A donor in a prolate valley and a parabolic well

The masses along x, y and z are 1, 1 and 2. In effective atomic units H = ½p_x² + ½p_y² + 0.25p_z² + 0.0025z² − 1/r. Enclose E, the lowest level with L_z = m = 1 and even parity under z → −z, in the 3D continuum.

Bounds are rounded outwards (lower ones down, upper ones up). Gaps and percentages come from the printed numbers.

Without the attraction the spectrum starts at E₀ = 0.025, the zero-point energy of the well.

Lowering every inverse mass to 0.5 and dropping the harmonic term leaves a Coulomb level with n = 2, so E ≥ −1/(2·0.5·2²) ≥ −0.2500. The kinetic energy contains 0.25(p_x² + p_y² + p_z²) and 0.25(p_x² + p_y²). Each can take part of the charge, as a Coulomb problem in 3 and 2 dimensions with n ≥ 2 and 3/2. Shares in the ratio 2 : 1.125 give E ≥ −1/6.25 ≥ −0.1600. From above, the trial function r e^(−λr) with nℓ = 2p has ⟨H⟩ = 0.45λ² − 0.5λ + 0.00375/λ², and λ = 0.6 gives E ≤ −0.1275.

To prove E ≥ ε, show that H − ε has no negative eigenvalue. For a share t of the kinetic energy, write H − ε = [t(p² + λ²)/2 − 1/r] + W. The bracket is diagonal in the Sturmians, which are Coulomb functions with the common exponent λ and ⟨1/r⟩ = 1. Its entries are tλn − 1, with n = radial nodes + ℓ + 1, so only the first few are negative. W is a sum of squares ‖Xψ‖². Projecting each Xψ on a few Sturmians can only lower it, and leaves a finite matrix (Bazley–Fox).

Take t = 0.5, λ = 0.75 and ε = −0.1407, so that W = 0.25(p_x² + p_y²) + 0.0025z² + 0.000075. Drop the last term, which is positive. Let c₁ to c₈ be ψ's coefficients on (nℓ) = 2p, 3p, 4p, 4f, 5p, 5f, 6p, 6f. The bracket is nonnegative on all others, and on these it gives
  −0.25c₁² + 0.125c₂² + 0.5c₃² + 0.5c₄² + 0.875c₅² + 0.875c₆² + 1.25c₇² + 1.25c₈².
Projected on n ≤ 4, the term in p_x² + p_y² adds
  0.2917(c₁ + (3/7)c₂ − (2√10/35)c₃ + 0.3794c₄ − (3√5/70)c₅ + (6√30/245)c₆)²
  + 0.3214(c₂ + (√10/10)c₃ − (√15/210)c₄ − (√5/10)c₅ + (2√30/35)c₆)²
  + 0.2250(c₃ − (√6/42)c₄ + (√2/2)c₅ − (2√3/21)c₆)²
  + 0.1071(c₄ + (√2/4)c₆)²
  + 0.09375(c₅)²
  + 0.09375(c₆)².
The term in z² adds
  0.01778(c₁ − (3/2)c₂ + (3√10/10)c₃ + (8√15/15)c₄ − (√5/10)c₅ − (2√30/15)c₆)²
  + 0.03111(c₂ − (3√10/5)c₃ − 1.180c₄ + (3√5/5)c₅ + 2.295c₆ − (2√35/35)c₇ − (8√15/35)c₈)².
The sum has the diagonal 0.0595, 0.571, 0.895, 0.769, 1.16, 1.20, 1.25, 1.27. Eliminating c₈ down to c₁ gives the pivots 1.27, 1.25, 1.19, 1.15, 0.761, 0.862, 0.530, 0.0079. With no negative pivots, E ≥ −0.1407.

Now every square is projected on n ≤ N + 1 and ℓ ≤ max ℓ + 1. The upper bound is Rayleigh–Ritz's on n ≤ N, with its own λ, and both are checked in interval arithmetic.
N | max ℓ | functions | λ | t | lower | upper | gap/binding | seconds, given λ
2 | 1 | 1 | 0.75 | 0.49 | −0.1396 | −0.1275 | 0.076 | 0.05
3 | 2 | 2 | 0.75 | 0.49 | −0.1386 | −0.1278 | 0.068 | 0.05
4 | 3 | 4 | 0.9 | 0.35 | −0.13532 | −0.13440 | 0.0058 | 0.05
6 | 5 | 9 | 1 | 0.29 | −0.134954 | −0.134857 | 6.1e-4 | 0.05
8 | 7 | 16 | 1.2 | 0.2 | −0.134913 | −0.1348936 | 1.2e-4 | 0.05
11 | 10 | 30 | 1.2 | 0.2 | −0.1349016 | −0.13489929 | 1.4e-5 | 0.07
15 | 14 | 56 | 1.5 | 0.13 | −0.13489991 | −0.134899698 | 1.3e-6 | 0.08
21 | 18 | 108 | 2 | 0.077 | −0.134899745 | −0.134899716 | 1.8e-7 | 0.09
The binding energy obeys 0.159899716 ≤ E₀ − E ≤ 0.159899745, and relative gaps use its lower end. The earlier lower bounds fall short of the best upper one by 72% (heaviest mass), 16% (split charge) and 3.6% (the worked projection).

At N = 11 and ε = −0.1349016, W = 0.4(p_x² + p_y²) + 0.15|p_z − 0.1iz|² + 0.001z² + 0.0059016. Without the term in p_x² + p_y², the bound is −0.51; without |p_z − 0.1iz|², the bound is −0.1449; without z², the bound is −0.1375.

Keeping only the lowest angular momenta, at N = 11 and the same λ, with t searched afresh:
max ℓ | its weight in ψ at N = 21 (uncertified) | lower | upper
1 | 0.9627 | −0.1393 | −0.1278
3 | 0.0356 | −0.13509 | −0.13443
5 | 0.0016 | −0.134912 | −0.134868
7 | 8.6e-5 | −0.1349021 | −0.1348971

The best Ritz function's moments (uncertified), with the first trial's in brackets, are ⟨1/r⟩ ≈ 0.294 (0.300), ⟨x² + y²⟩ ≈ 19.1 (16.7), ⟨z²⟩ ≈ 2.41 (4.17), ⟨p_x² + p_y²⟩ ≈ 0.249 (0.288) and ⟨p_z²⟩ ≈ 0.114 (0.0720).

Other levels, bounded the same way:
sector | level | lower | upper | level − E ≥ | ≤
m = 0, even in z | 1 | −0.61962 | −0.61959 | −0.48473 | −0.48469
m = 2, even in z | 1 | −0.04638 | −0.04637 | 0.08851 | 0.08853

Varying the coefficient of z²:
coefficient of z² | E₀ | binding at least | at most
0.0004 | 0.01 | 0.15047 | 0.15048
0.0016 | 0.02 | 0.15714 | 0.15716
0.0025 | 0.025 | 0.15989 | 0.15990
0.0064 | 0.04 | 0.16652 | 0.16653